Bounds on the strength of the ¹A₁ → ¹B₁ line of H₂Br⁺

H₂Br⁺ lies in the yz plane, with z pointing from Br along the bisector of its two equal bonds. It has Br–H = 1.45 Å and ∠HBrH = 93°. Ĥ is the Coulomb Hamiltonian of 8 electrons (28 more are frozen) in 6 orbitals: 8a₁² 4b₂² 9a₁² 4b₁² of Hartree–Fock (RHF) in cc-pVDZ, and the 2 virtual combinations closest to the STO-3G space. Its rounded integrals define a finite-basis problem, not the continuum one. Energies are in mEh, with totals counted from E(RHF) = −2573.193 Eh. The Fock levels are 8a₁ −1392 (83% on Br), 4b₂ −926 (57% on Br), 9a₁ −861 (79% on Br), 4b₁ −753 (100% on Br), 5b₂ −44 (57% on H) and 10a₁ 24 (63% on H). Percentages are uncertified weights of orbitals on sets of like atoms and, below, of vectors in excitations i → a of the RHF determinant (only the largest are listed). The active orbitals are then relaxed to minimize the mean energy of the two states below (CASSCF), and keep their names.

ψ₀ is the lowest of 37 ¹A₁ states and ψ₁ the lowest of 20 ¹B₁ states (in C₂v), ω above it. Bound T = |⟨ψ₁|Σx|ψ₀⟩|, with the sum over electrons, in bohr, and this component's oscillator strength f = ⅔ωT² (ω in Eh), given sharp floors under the next level of each symmetry. The trial pairs φ₀, φ₁ start from the determinant with RHF's occupations and its best single excitation (rank 0/1), and are improved by the Ritz method in their Krylov spaces. Bounds are rounded outwards. Widths are taken from the printed bounds; other table entries, intermediate steps and diagnostics use unrounded values.

As an exception, the bounds on f come from the printed ones on T and ω. The sines s₀ and s₁ and the margin e are rounded up, and the percentage after “at least” down.

ψ₁ is 93% 4b₁ → 10a₁. The second levels, rounded down and proved by untimed Cholesky factorizations, are β = 419 for ¹A₁ (85% 9a₁ → 10a₁) and 708 for ¹B₁ (43% 9a₁ 4b₁ → 10a₁²). Filling the highest eigenvalues of x in these orbitals, 1, 0, 0 and 0, with 8 electrons gives ‖Σx‖ ≤ 2.1.

A trial state with mean energy E and spread σ is within an angle tan θ ≤ σ/(β − E) of its target; call the resulting sines s₀ and s₁. Let t = |⟨φ₁|Σx|φ₀⟩|, and let Δ_j = √(‖Σx φ_j‖² − t²) be the size of whatever else the operator makes of φ_j. Splitting each ψ along and across its φ, Cauchy–Schwarz puts T within e = s₁Δ₀ + s₀Δ₁ + s₀s₁‖Σx‖ of t cos θ₀ cos θ₁.

At Krylov 4, tan θ₀ ≤ 9.641/(419 + 26.75) and tan θ₁ ≤ 19.64/(708 − 292.07), so s₀ = 0.0217 and s₁ = 0.0472. There t = 0.09161, Δ₀ = 0.0660 (43% 9a₁ 4b₁ → 5b₂² and 28% 8a₁ 4b₁ → 10a₁²) and Δ₁ = 0.997 (85% 8a₁ → 10a₁ and 7.7% 9a₁ → 10a₁). So e = 0.0472×0.0660 + 0.0217×0.997 + 0.0217×0.0472×2.1 ≈ 0.027, and T lies between 0.9987×0.09161 − e and 0.09161 + e, in [0.064, 0.119]. Temple's corrections σ²/(β − E) are 0.209 and 0.928, which put ω in [317.9, 319.1] about E₁ − E₀ = 318.83.
trial pair | dimensions | ms | t | Δ₀ | Δ₁ | s₀ | s₁ | T | ω | f
rank 0/1 | 1/1 | 0.3 | 0.09982 | 0 | 1.00 | 0.401 | 0.494 | [0, 0.92] | [225, 422] | [0, 0.24]
Krylov 2 | 2/2 | 0.3 | 0.1017 | 0.0944 | 0.997 | 0.146 | 0.253 | [0, 0.35] | [298, 336] | [0, 0.028]
Krylov 4 | 4/4 | 0.6 | 0.09161 | 0.0660 | 0.997 | 0.0217 | 0.0472 | [0.064, 0.119] | [317.9, 319.1] | [0.0008, 0.0031]
Krylov 6 | 6/6 | 1 | 0.08443 | 0.0686 | 0.998 | 0.00511 | 0.00526 | [0.078, 0.090] | [318.660, 318.684] | [0.00129, 0.00173]
Krylov 8 | 8/8 | 1 | 0.08471 | 0.0681 | 0.997 | 0.000941 | 0.00137 | [0.0836, 0.0858] | [318.670, 318.673] | [0.001484, 0.001564]

At Krylov 8, 91% of e comes from the lower state's angle alone; the upper state is 416 below its β, and the lower one 446. T's interval, of first order in the errors, is 2.6% of its middle wide, while ω's, of second order, is 0.00094%. This space has no diffuse or outer correlating orbitals, so the real line can lie far from the model's. The starting pair gives f = 0.00227, at least 45% too high.

Varying ∠HBrH, with new orbitals, Krylov 8 gives:
∠HBrH | upper state | s₀ | s₁ | T | ω
93° | 93% 4b₁ → 10a₁ | 0.000941 | 0.00137 | [0.0836, 0.0858] | [318.670, 318.673]
120° | 93% 4b₁ → 10a₁ | 0.00298 | 0.00161 | [0.2103, 0.2166] | [257.853, 257.858]
140° | 93% 4b₁ → 10a₁ | 0.00838 | 0.00144 | [0.283, 0.301] | [196.156, 196.176]
160° | 94% 4b₁ → 10a₁ | 0.0250 | 0.00164 | [0.339, 0.389] | [138.99, 139.10]

So T rises at each step from 93° to 160°. The energy ω falls at each step from 93° to 160°.